The ground-state spin of Cu₁₅ as a triangle between two hexagons

All 15 sites are Cu²⁺ (s = 1/2). H = Σ J Sᵢ·Sⱼ over 24 bonds (model values, cm⁻¹):
J = 40 on 1–2, 3–4, 5–6, 7–8, 9–10, 11–12
J = 30 on 1–3, 1–5, 2–13, 3–5, 4–14, 6–15, 7–9, 7–11, 8–13, 9–11, 10–14, 12–15
J = 20 on 1–6, 2–3, 4–5, 7–12, 8–9, 10–11
Without diagonalizing, which total spin from 1/2 to 15/2 has the least energy E(S)? M is the total Sᶻ.

Bounds are rounded outwards (lower ones down, upper ones up) unless marked “about”. Differences and the percentage come from the printed bounds.

Lieb–Mattis fails on the loop 1–2–3–1, with its 3 antiferromagnetic bonds. A best collinear state turns 2, 3, 6, 8, 9, 12, 14 down and frustrates 1–5, 2–3, 4–5, 7–11, 8–9, 10–11, for an energy −180 + 2×35 = −110 and |M| = 1/2. A matrix-product state certifies E(1/2) ≤ −222.52. Any sector with a lower bound above that is out.

Split H − 65M into solvable pieces, whose minima add up to a lower bound. S(A) sums the spins on the sites A, and a ⊗ b → c gives the sizes of two spins and of their sum. M′ is a piece's own M:
  20 S₁·S₂ − 20M′ is least at 1/2 ⊗ 1/2 → 0: 20×(−0.75) − 20×0 = −15; likewise S₃·S₄, S₅·S₆, S₇·S₈, S₉·S₁₀ and S₁₁·S₁₂
  30 S₂·S₁₃ − 30M′ is least at 1/2 ⊗ 1/2 → 0: 30×(−0.75) − 30×0 = −22.5; likewise S₄·S₁₄, S₆·S₁₅, S₈·S₁₃, S₁₀·S₁₄ and S₁₂·S₁₅
  10 S(1,2,3)² − 15M′ is least at spin 1/2: 10×0.75 − 15×(1/2) = 0; likewise S(1,5,6)², S(3,4,5)², S(7,8,9)², S(7,11,12)² and S(9,10,11)²
  5 S(1,3,5)² − 15M′ is least at spin 1/2: 5×0.75 − 15×(1/2) = −3.75; likewise S(7,9,11)²
Bonds in several pieces get their full J: 2×20 = 40 on 1–2; 20 + 10 = 30 on 1–3 (and bonds equivalent by symmetry). The pieces' fields total 20 + 3×15 = 65 on 1, 3, 5, 7, 9, 11; 30 + 20 + 15 = 65 on 2, 4, 6, 8, 10, 12; 2×30 = 60 on 13, 14, 15. The field missing on single spins costs at most 3×5×(1/2) = 7.5. Subtract the squares' s(s+1) terms, 157.5. The sum is −6×15 − 6×22.5 − 2×3.75 − 7.5 − 157.5 = −397.5, so at M = S, E(S) ≥ −397.5 + 65S. That reaches −222.52 at S ≈ 2.69, and excludes S ≥ 7/2.

A moment bound minimizes ⟨H⟩ requiring only ⟨O†O⟩ ≥ 0 for spin polynomials O of a given degree (at degree 3, scalars and vectors on connected sites), and that S² acts as S(S+1) in the moments used. Optimality adds two facts about a sector's lowest state: ⟨[H, Sᵢ·Sⱼ×Sₖ]⟩ = 0, and ⟨[O, [H, O]]⟩ ≥ 0 for O = Σ c Sᵢ·Sⱼ. Certified bounds on E(S) (costs are for S = 1/2), with a dash where one wasn't run:
S | multiplets | degree 1 (19 moments, <0.1 s) ≥ | degree 2 (712, 2 s) ≥ | + optimality (712, 2 s) ≥ | + degree 3 (1902, 6 s) ≥ | trial ≤
1/2 | 1430 | −354.58 | −225.99 | −225.30 | −223.40 | −222.52
3/2 | 2002 | −339.28 | −214.58 | −213.21 | −211.10 | −210.31
5/2 | 1638 | −313.71 | −180.93 | – | – | –
The spins not listed are already excluded.

Degree 1 removes none; degree 2 removes S = 3/2 and 5/2. E(1/2) is enclosed to 0.88 cm⁻¹ (0.40% of 222.52). So the ground state has S = 1/2, as the collinear state suggests. The lowest level of another spin lies between −211.1 + 222.52 = 11.42 and −210.31 + 223.4 = 13.09 cm⁻¹ higher. In H − hM, no higher spin crosses before h = 11.42 cm⁻¹, about 12 T at g = 2 (0.9337 cm⁻¹ per tesla).

Uncertified, symmetrized ⟨Sᵢ·Sⱼ⟩ at S = 1/2 in the last relaxation (trial state in brackets), for one bond of each symmetry class: −0.53 (−0.54) on 1–2, −0.16 (−0.15) on 1–3, 0.03 (0.03) on 1–6, −0.39 (−0.39) on 2–13.